Choosing moments to bound the energy of an acyclic C₁₂H₁₄ dication in the Pariser–Parr–Pople model

The neutral parent is C₁₂H₁₄, with the SMILES C=CC(=C)C=CC=CC(=C)C=C. Its 12 carbons, numbered in that order, have one π orbital each, and the 11 bonds are 1–2–3–4, 5–6–7–8–9–10, 11–12, 3–5 and 9–11. The Hamiltonian is H = −t Σ hᵢⱼ + U Σ nᵢ↑nᵢ↓ + Σ Vᵢⱼ(nᵢ − 1)(nⱼ − 1), where hᵢⱼ = Σσ (c†ᵢσ cⱼσ + h.c.) hops along a bond. Here t = 2.4 eV and U = 8 eV. The geometry is idealized as flat, with bonds of 1.4 Å and 120° angles; 1–2–3–5, 2–3–5–6, 3–5–6–7, 5–6–7–8, 6–7–8–9, 7–8–9–11 and 8–9–11–12 are trans. The last sum has each pair of atoms once. At r Å apart, Vᵢⱼ is the screened form U/(2√(1 + 0.6117r²)) rounded to 0.01 eV, which at the shortest distances gives 2.70 eV at 1.40 Å, 1.87 eV at 2.42 Å and 1.66 eV at 2.80 Å.

E₀ is the lowest energy of this finite lattice model with 10 π electrons. Which of 11 families of constraints raise a lower bound on it most cheaply?

Bounds are rounded outwards (lower ones down, upper ones up), and in the table of candidates, shares between 1.5% and 2% are rounded down. Unless stated otherwise, gaps and percentages come from the printed numbers.

The Hückel levels are ±4.912, ±4.557, ±3.329, ±2.070, ±1.574 and ±0.787 eV, so 10 free electrons close a shell below a gap of 0.787 eV, at a total of −32.88 eV. With the interaction, the best determinant found, which breaks spin symmetry with |n↑ − n↓| up to 0.57, gives E₀ ≤ −21.041 eV, and a Lanczos vector of spin 0 over 627,264 determinants gives E₀ ≤ −23.096 eV. Their difference, 2.055 eV, serves as the correlation energy.

A ground state makes the matrix ⟨A†B⟩ positive semidefinite for A, B in any list of operators, and has ⟨A†(Σnᵢ − 10)⟩ = 0, so the least ⟨H⟩ under these conditions is a lower bound. The first list has 1, cᵢσ, nᵢ, nᵢ↑nᵢ↓, cᵢ↑cᵢ↓, the spins Sᵢ and their adjoints. Averaging over spin rotations and the symmetry (1↔12, 2↔11, 3↔9, 4↔10, 5↔8, 6↔7) leaves 258 unknown moments, and the bound is −32.550 eV. No state has the optimal moments found. They make atom 2 empty, single and double with probabilities p₀ = 0.046, p₁ = 0.954 and p₂ = 0.000, for which Cauchy–Schwarz limits √(⟨h₁₂⟩² + ⟨h₂₃⟩²) to √(8p₁)(√p₀ + √p₂) = 0.59, yet they have √(1.693² + 0.895²) = 1.92.

At atom 3 the equations of motion are
  [c₃↑, H] = −2.4c₂↑ − 2.4c₄↑ − 2.4c₅↑ + 8n₃↓c₃↑ + φc₃↑,
  [n₃↓c₃↑, H] = 8n₃↓c₃↑ + φn₃↓c₃↑ − 2.4(n₃↓c₂↑ − S⁻₃c₂↓ + c†₂↓c₃↑c₃↓) − 2.4(n₃↓c₄↑ − S⁻₃c₄↓ + c†₄↓c₃↑c₃↓) − 2.4(n₃↓c₅↑ − S⁻₃c₅↓ + c†₅↓c₃↑c₃↓),
where φ = 2.7(n₂ − 1) + 2.7(n₄ − 1) + 2.7(n₅ − 1) + 1.87(n₁ − 1) + … is the potential of the other atoms.
They suggest some of these 11 candidates, each taken together with adjoints, spin-rotated images and i ↔ j:
- Hubbard operators: nᵢ↓cᵢ↑ on the 12 atoms
- bond hops: c†ᵢσ cⱼσ′ on the 11 bonds
- bond pairs: cᵢσ cⱼσ′ on the 11 bonds
- spin-dressed electrons: Sᶻᵢcⱼ↑ + S⁻ᵢcⱼ↓ on the 11 bonds
- charge-dressed electrons: nᵢcⱼ↑ on the 11 bonds
- exchange operators: Sᵢ·Sⱼ on the 11 bonds
- distant pair dressings: c†ₖ↓cᵢ↑cᵢ↓ on the 12 pairs i, k two bonds apart
- distant hops: c†ᵢσ cₖσ′ on the 12 pairs i, k two bonds apart
- two-site density matrices: ρ ⪰ 0 on the 11 bonds
- three-site density matrices: ρ ⪰ 0 on the 12 connected triples
- stationarity conditions: ⟨[H, A†B]⟩ = 0, true of any eigenstate, for A and B of the form cᵢ↑ or nᵢ↓cᵢ↑

Each round tries every candidate left. The table gives the share of the remaining gap that it closes, and in brackets the moments that it adds. Of those that close at least 2% and a third of the round's largest share, the best per added moment is kept. A row ends when its family is kept. We stop after six rounds. Figures for sets whose bounds aren't printed use unrounded values.

candidate | round 1 | round 2 | round 3 | round 4 | round 5 | round 6
Hubbard operators | 64% (102) | 59% (85)
bond hops | 73% (290) | 58% (279) | 29% (279)
bond pairs | 37% (126) | 10% (115) | 0% (115) | 5% (103) | 4% (103) | 1% (91)
spin-dressed electrons | 0% (236) | 36% (219) | 25% (329) | 35% (311)
charge-dressed electrons | 30% (236) | 15% (219) | 19% (329) | 15% (311) | 16% (489) | 8% (435)
exchange operators | 0% (140) | 0% (140) | 0% (140) | 1% (195) | 2% (183) | 1.9% (153)
distant pair dressings | 2% (256) | 3% (256) | 4% (364) | 2% (364) | 5% (567) | 9% (531)
distant hops | 1% (323) | 4% (323) | 1.7% (311) | 27% (498) | 11% (470) | 5% (458)
two-site density matrices | 41% (17)
three-site density matrices | 68% (443) | 47% (426) | 25% (408) | 27% (354) | 27% (306)
stationarity conditions | 0% (126) | 0% (126) | 0% (126) | 1% (121) | 0.1% (121) | 0.1% (121)

round | added | moments | largest block | seconds for the kept set | E₀ ≥ | gap/correlation energy
1 | two-site density matrices | 275 | 12 | 0.07 | −28.703 | 273%
2 | Hubbard operators | 360 | 12 | 0.09 | −25.399 | 112%
3 | bond hops | 639 | 23 | 0.3 | −24.722 | 79%
4 | spin-dressed electrons | 950 | 23 | 0.6 | −24.157 | 52%
5 | three-site density matrices | 1256 | 23 | 0.9 | −23.870 | 38%
6 | charge-dressed electrons | 1691 | 34 | 2.6 | −23.807 | 35%

The spin-dressed electrons work together with the two-site density matrices: they raise the bound by under 0.001 eV in round 1, but by 2.001 eV in round 2. Once the Hubbard operators are in, the gain from bond hops falls from 3.252 eV to 0.677 eV. Leaving one family out of the final set multiplies its gap by 1.00 (two-site density matrices), 1.29 (Hubbard operators), 1.49 (bond hops), 1.40 (spin-dressed electrons), 1.26 (three-site density matrices) and 1.09 (charge-dressed electrons).

Here are some uncertified moments of the optima found, beside the symmetry-averaged trial state's. Spin correlations are left out where the energy needn't fix them yet.

moment | round 1 | round 2 | round 6 | trial state
⟨n₁⟩ | 0.829 | 0.810 | 0.828 | 0.835
⟨n₂⟩ | 0.928 | 0.907 | 0.931 | 0.951
⟨n₃⟩ | 0.883 | 0.851 | 0.848 | 0.844
⟨n₄⟩ | 0.577 | 0.768 | 0.720 | 0.695
⟨n₅⟩ | 0.871 | 0.825 | 0.820 | 0.812
⟨n₆⟩ | 0.912 | 0.840 | 0.853 | 0.862
⟨n₁↑n₁↓⟩ | 0.056 | 0.050 | 0.069 | 0.076
⟨n₂↑n₂↓⟩ | 0.091 | 0.136 | 0.142 | 0.150
⟨n₃↑n₃↓⟩ | 0.039 | 0.137 | 0.133 | 0.135
⟨n₄↑n₄↓⟩ | 0.011 | 0.025 | 0.029 | 0.030
⟨n₅↑n₅↓⟩ | 0.031 | 0.067 | 0.084 | 0.099
⟨n₆↑n₆↓⟩ | 0.060 | 0.096 | 0.103 | 0.113
⟨h₁₂⟩ | 1.431 | 1.446 | 1.483 | 1.538
⟨h₂₃⟩ | 1.200 | 0.990 | 0.936 | 0.871
⟨h₃₄⟩ | 1.029 | 1.207 | 1.181 | 1.168
⟨h₃₅⟩ | 1.124 | 0.960 | 0.962 | 0.992
⟨h₅₆⟩ | 1.207 | 1.217 | 1.208 | 1.194
⟨h₆₇⟩ | 1.336 | 1.161 | 1.123 | 1.122
⟨S₁·S₂⟩ | – | – | −0.366 | −0.393
⟨S₂·S₃⟩ | – | – | −0.117 | −0.100
⟨S₃·S₄⟩ | – | – | −0.187 | −0.183
⟨S₃·S₅⟩ | – | – | −0.138 | −0.128
⟨S₅·S₆⟩ | – | – | −0.241 | −0.226
⟨S₆·S₇⟩ | – | – | −0.220 | −0.208

With the multipliers checked in interval arithmetic, the families kept give −23.807 ≤ E₀ ≤ −23.096 eV. For the plain Hubbard model on the same graph, in units of t, here is the bracket with the first list and Hubbard operators, and the share of it that one more family closes.

model | Hubbard, U = 1t | Hubbard, U = 2t | Hubbard, U = 4t
E₀ ≤ | −11.784 | −10.305 | −8.344
E₀ ≥ | −12.053 | −10.996 | −9.699
bond hops | 16% | 18% | 17%
bond pairs | 0% | 1% | 1%
spin-dressed electrons | 62% | 62% | 62%
charge-dressed electrons | 39% | 34% | 33%
exchange operators | 0% | 0% | 0%
distant pair dressings | 9% | 8% | 8%
distant hops | 0% | 0% | 0%
two-site density matrices | 22% | 26% | 30%
three-site density matrices | 42% | 46% | 55%
stationarity conditions | 1% | 1% | 2%